Spectral gap of a quantum graph with 14 vertices and 22 wires

The wires are AD, BG, CD, CF, CK, DL, EG, FG, FI, HM, IK, IL, JK, JN of length 1; AB, AC, BH, DE, EH, GI, GJ, KL of length 2. The Hamiltonian is −d²/dx², with ψ continuous and outgoing slopes that add up to zero at each vertex, so λ₁ = 0. Bound the gap λ₂. Does an extra wire raise it or lower it?

Bounds are rounded outwards (lower ones down, upper ones up). Percentages and ratios come from the printed bounds.

Cutting HM or JN disconnects the graph, so rearrangement compares it only with an interval of the same length 30 (Nicaise): λ₂ ≥ π²/900 ≥ 0.0109.

From above, take ψ linear on each wire, with A = −1, B = 4, C = −3, D = −2, E = 3, F = −2, G = 0, H = 11, I = −3, J = −4, K = −4, L = −3, M = 12, N = −5.

wire | ℓ | ∫ψ′² | ∫ψ | ∫ψ²
AB | 2 | 25/2 | 3 | 26/3
AC | 2 | 2 | −4 | 26/3
AD | 1 | 1 | −3/2 | 7/3
BG | 1 | 16 | 2 | 16/3
BH | 2 | 49/2 | 15 | 362/3
CD | 1 | 1 | −5/2 | 19/3
CF | 1 | 1 | −5/2 | 19/3
CK | 1 | 1 | −7/2 | 37/3
DE | 2 | 25/2 | 1 | 14/3
DL | 1 | 1 | −5/2 | 19/3
EG | 1 | 9 | 3/2 | 3
EH | 2 | 32 | 14 | 326/3
FG | 1 | 4 | −1 | 4/3
FI | 1 | 1 | −5/2 | 19/3
GI | 2 | 9/2 | −3 | 6
GJ | 2 | 8 | −4 | 32/3
HM | 1 | 1 | 23/2 | 397/3
IK | 1 | 1 | −7/2 | 37/3
IL | 1 | 0 | −3 | 9
JK | 1 | 0 | −4 | 16
JN | 1 | 1 | −9/2 | 61/3
KL | 2 | 1/2 | −7 | 74/3
all | 30 | 269/2 | −1 | 1597/3

With its mean removed, λ₂ ≤ (269/2)/(1597/3 − (−1)²/30) = 1345/5323 ≤ 0.2527.

On all such functions, ∫ψ′² − 0.24∫ψ² has the diagonal (1.6, 1.6, 3.1, 3.1, 1.6, 2.76, 3.44, 1.6, 3.1, 2.18, 3.1, 2.18, 0.92, 0.92) and the off-diagonals −1.04 for ℓ = 1 and −0.58 for ℓ = 2. Of its pivots 1.60, 1.39, 2.86, 1.56, 1.38, 2.17, 0.679, −1.01, 5.29, 2.42, 3.68, 2.81, 0.088, 0.145, one is negative, so these functions' gap exceeds 0.24. The rest of a general ψ vanishes at the vertices, adds its energy without a cross term, and costs at least π²/4. By Cauchy–Schwarz, 1/λ₂ ≤ 1/0.24 + 4/π², so λ₂ ≥ 0.2187. Dividing the wires into equal elements, the same two arguments give:

length | nodes | lower | upper | width/upper | time
1 | 22 | 0.2352 | 0.2410 | 2.4% | 2 ms
1/2 | 52 | 0.2360 | 0.2375 | 0.63% | 4 ms
1/4 | 112 | 0.23622 | 0.23658 | 0.15% | 10 ms
1/8 | 232 | 0.236269 | 0.236359 | 0.038% | 40 ms

On a wire of length ℓ, a solution of energy k² is fixed by its end values, which allows an exact count. The number of levels below k² is Σ⌊kℓ/π⌋ plus the number of negative Gaussian pivots of the vertex matrix with diagonal Σ cot kℓ and off-diagonals −1/sin kℓ.

Here every kℓ is below π, so only the pivots count.

k | pivots, A to N | count
0.48609 | 3.26, 2.81, 5.84, 3.12, 2.79, 4.42, 1.10, −4.01, 9.03, 4.84, 6.89, 5.42, 0.129, 0.00012 | 1
0.4861 | 3.26, 2.81, 5.84, 3.12, 2.79, 4.42, 1.10, −4.02, 9.02, 4.84, 6.89, 5.42, 0.129, −0.00042 | 2

The count alone gives 0.2362834 ≤ λ₂ ≤ 0.2362933, and its lower bound is 22 times the first one.

An extra wire adds both a connection and some length. The same count is repeated for four of the 91 pairs of vertices, starting where the trial ψ differs most.

added | ℓ | trial ψ at its vertices | new λ₂ ≥ | new λ₂ ≤ | change of midpoint
MN | 1 | 12, −5 | 0.30840 | 0.30841 | +31%
MN | 3 | 12, −5 | 0.21975 | 0.21976 | −7.0%
MN | 8 | 12, −5 | 0.093882 | 0.093883 | −60%
EN | 1 | 3, −5 | 0.26281 | 0.26282 | +11%
EN | 3 | 3, −5 | 0.25229 | 0.25230 | +6.8%
EN | 8 | 3, −5 | 0.12007 | 0.12008 | −49%
FN | 1 | −2, −5 | 0.23528 | 0.23529 | −0.42%
FN | 3 | −2, −5 | 0.22072 | 0.22073 | −6.6%
FN | 8 | −2, −5 | 0.11443 | 0.11444 | −52%
FL | 1 | −2, −3 | 0.23442 | 0.23443 | −0.79%
FL | 3 | −2, −3 | 0.22511 | 0.22512 | −4.7%
FL | 8 | −2, −3 | 0.14057 | 0.14058 | −41%

Among these, the largest rise is 31%, for MN of length 1, and the largest fall is 60%, for MN of length 8.